Anticommuting sets for the Majorana–Hubbard model on a sawtooth ring of three triangles

The γᵢ are Hermitian, with γᵢγⱼ + γⱼγᵢ = 2δᵢⱼ, and act on 8 states, of both fermion parities. A string is a Hermitian product such as iγ₁γ₂, and squares to 1. Enclose the lowest eigenvalue E₀ of
  (a) H = 2iγ₁γ₂ + iγ₁γ₃ + iγ₁γ₅ − 2iγ₁γ₆ − 2iγ₂γ₃ + 2iγ₃γ₄ + iγ₃γ₅ − 2iγ₄γ₅ + 2iγ₅γ₆ + 2γ₁γ₂γ₃γ₆ + γ₁γ₃γ₄γ₅
  (b) H = iγ₁γ₂ + iγ₁γ₃ + iγ₁γ₅ + iγ₁γ₆ + iγ₂γ₃ + iγ₃γ₄ + iγ₃γ₅ + iγ₄γ₅ + iγ₅γ₆ − 2γ₁γ₂γ₅γ₆

Bounds are rounded outwards (lower ones down, upper ones up). Percentages come from the rounded numbers as printed.

(a) Giving each term its own lowest eigenvalue, E₀ ≥ −18. These terms anticommute:
  iγ₁γ₂ with iγ₁γ₃, iγ₁γ₅, iγ₁γ₆, iγ₂γ₃, γ₁γ₃γ₄γ₅
  iγ₁γ₃ with iγ₁γ₅, iγ₁γ₆, iγ₂γ₃, iγ₃γ₄, iγ₃γ₅
  iγ₁γ₅ with iγ₁γ₆, iγ₃γ₅, iγ₄γ₅, iγ₅γ₆, γ₁γ₂γ₃γ₆
  iγ₁γ₆ with iγ₅γ₆, γ₁γ₃γ₄γ₅
  iγ₂γ₃ with iγ₃γ₄, iγ₃γ₅, γ₁γ₃γ₄γ₅
  iγ₃γ₄ with iγ₃γ₅, iγ₄γ₅, γ₁γ₂γ₃γ₆
  iγ₃γ₅ with iγ₄γ₅, iγ₅γ₆, γ₁γ₂γ₃γ₆
  iγ₄γ₅ with iγ₅γ₆
  iγ₅γ₆ with γ₁γ₂γ₃γ₆, γ₁γ₃γ₄γ₅
A sum Σ aP of mutually anticommuting strings squares to Σ a², so it is at least −√(Σ a²). Splitting the terms into such groups,
  2iγ₁γ₂ + γ₁γ₃γ₄γ₅ − 2iγ₁γ₆ ≥ −√(4 + 1 + 4) = −3
  iγ₁γ₃ − 2iγ₂γ₃ + 2iγ₃γ₄ ≥ −√(1 + 4 + 4) = −3
  iγ₁γ₅ + iγ₃γ₅ − 2iγ₄γ₅ + 2iγ₅γ₆ ≥ −√(1 + 1 + 4 + 4) = −√10
  2γ₁γ₂γ₃γ₆ ≥ −2
and E₀ ≥ −8 − √10 ≥ −11.1623.

Putting a = ⟨P⟩ gives Σ⟨P⟩² ≤ 1 on any such set. These inequalities can be added with weights, even where the sets overlap. The weighted sets
  2 × {iγ₁γ₃, iγ₂γ₃, iγ₃γ₄, iγ₃γ₅}
  2 × {iγ₃γ₄, iγ₃γ₅, iγ₄γ₅}
  1 × {iγ₁γ₂, iγ₂γ₃, γ₁γ₃γ₄γ₅}
  1 × {iγ₁γ₂, iγ₁γ₃, iγ₁γ₅, iγ₁γ₆}
  2 × {iγ₁γ₂, iγ₁γ₆, γ₁γ₃γ₄γ₅}
  1 × {iγ₁γ₅, iγ₃γ₅, iγ₄γ₅, iγ₅γ₆}
  3 × {iγ₁γ₅, iγ₃γ₅, iγ₅γ₆, γ₁γ₂γ₃γ₆}
add up to 4⟨iγ₁γ₂⟩² + 3⟨iγ₁γ₃⟩² + 5⟨iγ₁γ₅⟩² + 3⟨iγ₁γ₆⟩² + 3⟨iγ₂γ₃⟩² + 4⟨iγ₃γ₄⟩² + 8⟨iγ₃γ₅⟩² + 3⟨iγ₄γ₅⟩² + 4⟨iγ₅γ₆⟩² + 3⟨γ₁γ₂γ₃γ₆⟩² + 3⟨γ₁γ₃γ₄γ₅⟩² ≤ 12. By Cauchy–Schwarz, with each squared coupling divided by its coefficient in that sum,
  ⟨H⟩² ≤ 12·(4/4 + 1/3 + 1/5 + 4/3 + 4/3 + 4/4 + 1/8 + 4/3 + 4/4 + 4/3 + 1/3) = 1119/10,
so E₀ ≥ −10.5783.

For an upper bound, start from the state with iγ₂γ₃ = iγ₄γ₅ = iγ₁γ₆ = 1. With c = cos θ and s = sin θ, U = exp(iθG/2) has U†PU = cP + i·sPG if P anticommutes with G. Apply U in turn for
  G = iγ₂γ₆, c₁ = 15/17, s₁ = 8/17
  G = iγ₂γ₄, c₂ = 24/25, s₂ = 7/25
  G = iγ₂γ₅, c₃ = 40/41, s₃ = 9/41
Only products of the fixed strings have nonzero means in the starting state, so ⟨iγ₁γ₂⟩ = −s₁c₂c₃ = −1536/3485, ⟨iγ₁γ₃⟩ = ⟨iγ₅γ₆⟩ = ⟨γ₁γ₃γ₄γ₅⟩ = 0, ⟨iγ₁γ₅⟩ = −s₁c₂s₃ = −1728/17425, ⟨iγ₁γ₆⟩ = c₁ = 15/17, ⟨iγ₂γ₃⟩ = c₁c₂c₃ = 576/697, ⟨iγ₃γ₄⟩ = −c₁s₂ = −21/85, ⟨iγ₃γ₅⟩ = −c₁c₂s₃ = −648/3485, ⟨iγ₄γ₅⟩ = c₂c₃ = 192/205, ⟨γ₁γ₂γ₃γ₆⟩ = −c₂c₃ = −192/205. This gives ⟨H⟩ = 2·(−1536/3485) − 1728/17425 − 2·(15/17) − 2·(576/697) + 2·(−21/85) − 648/3485 − 2·(192/205) + 2·(−192/205) ≤ −8.8245.

Hence −10.5783 ≤ E₀ ≤ −8.8245, a gap of 20% of the trial energy's depth below the spectrum's mean (at 0). Numerically (uncertified) E₀ ≈ −8.9394, so the lower bound has 93% of the slack. In the numerical ground state the sets have Σ⟨P⟩² ≈ 0.87, 0.92, 0.90, 0.95, 0.92, 0.93, 0.93. Equality in the bound would need, among other things, ⟨iγ₅γ₆⟩ ≈ −0.57, ⟨iγ₃γ₄⟩ ≈ −0.57 and ⟨iγ₁γ₂⟩ ≈ −0.57, where that state has −0.14, −0.22 and −0.29.

(b) Term by term, E₀ ≥ −11. These terms anticommute:
  iγ₁γ₂ with iγ₁γ₃, iγ₁γ₅, iγ₁γ₆, iγ₂γ₃
  iγ₁γ₃ with iγ₁γ₅, iγ₁γ₆, iγ₂γ₃, iγ₃γ₄, iγ₃γ₅, γ₁γ₂γ₅γ₆
  iγ₁γ₅ with iγ₁γ₆, iγ₃γ₅, iγ₄γ₅, iγ₅γ₆
  iγ₁γ₆ with iγ₅γ₆
  iγ₂γ₃ with iγ₃γ₄, iγ₃γ₅, γ₁γ₂γ₅γ₆
  iγ₃γ₄ with iγ₃γ₅, iγ₄γ₅
  iγ₃γ₅ with iγ₄γ₅, iγ₅γ₆, γ₁γ₂γ₅γ₆
  iγ₄γ₅ with iγ₅γ₆, γ₁γ₂γ₅γ₆
Grouping the terms,
  iγ₁γ₃ + iγ₂γ₃ + iγ₃γ₅ − 2γ₁γ₂γ₅γ₆ ≥ −√(1 + 1 + 1 + 4) = −√7
  iγ₃γ₄ + iγ₄γ₅ ≥ −√(1 + 1) = −√2
  iγ₁γ₅ + iγ₁γ₆ + iγ₅γ₆ ≥ −√(1 + 1 + 1) = −√3
  iγ₁γ₂ ≥ −1
and E₀ ≥ −1 − √2 − √3 − √7 ≥ −6.7921.

The weighted sets
  2 × {iγ₁γ₃, iγ₂γ₃, iγ₃γ₄, iγ₃γ₅}
  2 × {iγ₁γ₂, iγ₁γ₃, iγ₁γ₅, iγ₁γ₆}
  1 × {iγ₁γ₅, iγ₃γ₅, iγ₄γ₅, iγ₅γ₆}
  1 × {iγ₁γ₅, iγ₁γ₆, iγ₅γ₆}
  2 × {iγ₁γ₃, iγ₂γ₃, iγ₃γ₅, γ₁γ₂γ₅γ₆}
  2 × {iγ₃γ₅, iγ₄γ₅, γ₁γ₂γ₅γ₆}
add up to 2⟨iγ₁γ₂⟩² + 6⟨iγ₁γ₃⟩² + 4⟨iγ₁γ₅⟩² + 3⟨iγ₁γ₆⟩² + 4⟨iγ₂γ₃⟩² + 2⟨iγ₃γ₄⟩² + 7⟨iγ₃γ₅⟩² + 3⟨iγ₄γ₅⟩² + 2⟨iγ₅γ₆⟩² + 4⟨γ₁γ₂γ₅γ₆⟩² ≤ 10. By Cauchy–Schwarz,
  ⟨H⟩² ≤ 10·(1/2 + 1/6 + 1/4 + 1/3 + 1/4 + 1/2 + 1/7 + 1/3 + 1/2 + 4/4) = 835/21,
so E₀ ≥ −6.3058.

For an upper bound, start from the state with iγ₃γ₄ = iγ₁γ₆ = −1, iγ₂γ₅ = 1. Apply U in turn for
  G = iγ₅γ₆, c₁ = 21/29, s₁ = −20/29
  G = iγ₁γ₄, c₂ = 12/13, s₂ = 5/13
  G = iγ₄γ₅, c₃ = 12/13, s₃ = 5/13
Then ⟨iγ₁γ₂⟩ = ⟨iγ₂γ₃⟩ = 0, ⟨iγ₁γ₃⟩ = −s₂ = −5/13, ⟨iγ₁γ₅⟩ = s₁c₂c₃ = −2880/4901, ⟨iγ₁γ₆⟩ = −c₁c₂ = −252/377, ⟨iγ₃γ₄⟩ = −c₂c₃ = −144/169, ⟨iγ₃γ₅⟩ = −c₂s₃ = −60/169, ⟨iγ₄γ₅⟩ = s₁s₂ = −100/377, ⟨iγ₅γ₆⟩ = −c₁s₂s₃ = −525/4901, ⟨γ₁γ₂γ₅γ₆⟩ = c₂c₃ = 144/169. This gives ⟨H⟩ = −5/13 − 2880/4901 − 252/377 − 144/169 − 60/169 − 100/377 − 525/4901 − 2·(144/169) ≤ −4.9243.

Hence −6.3058 ≤ E₀ ≤ −4.9243, a gap of 28% of the trial energy's depth below the spectrum's mean (at 0). Numerically E₀ ≈ −5.0206, so the lower bound has 93% of the slack. In the ground state the sets have Σ⟨P⟩² ≈ 0.98, 0.96, 0.72, 0.79, 0.98, 0.85. Equality in the bound would need, among other things, ⟨iγ₁γ₂⟩ ≈ −0.79, ⟨iγ₅γ₆⟩ ≈ −0.79 and ⟨iγ₄γ₅⟩ ≈ −0.53, where that state has −0.08, −0.08 and −0.25.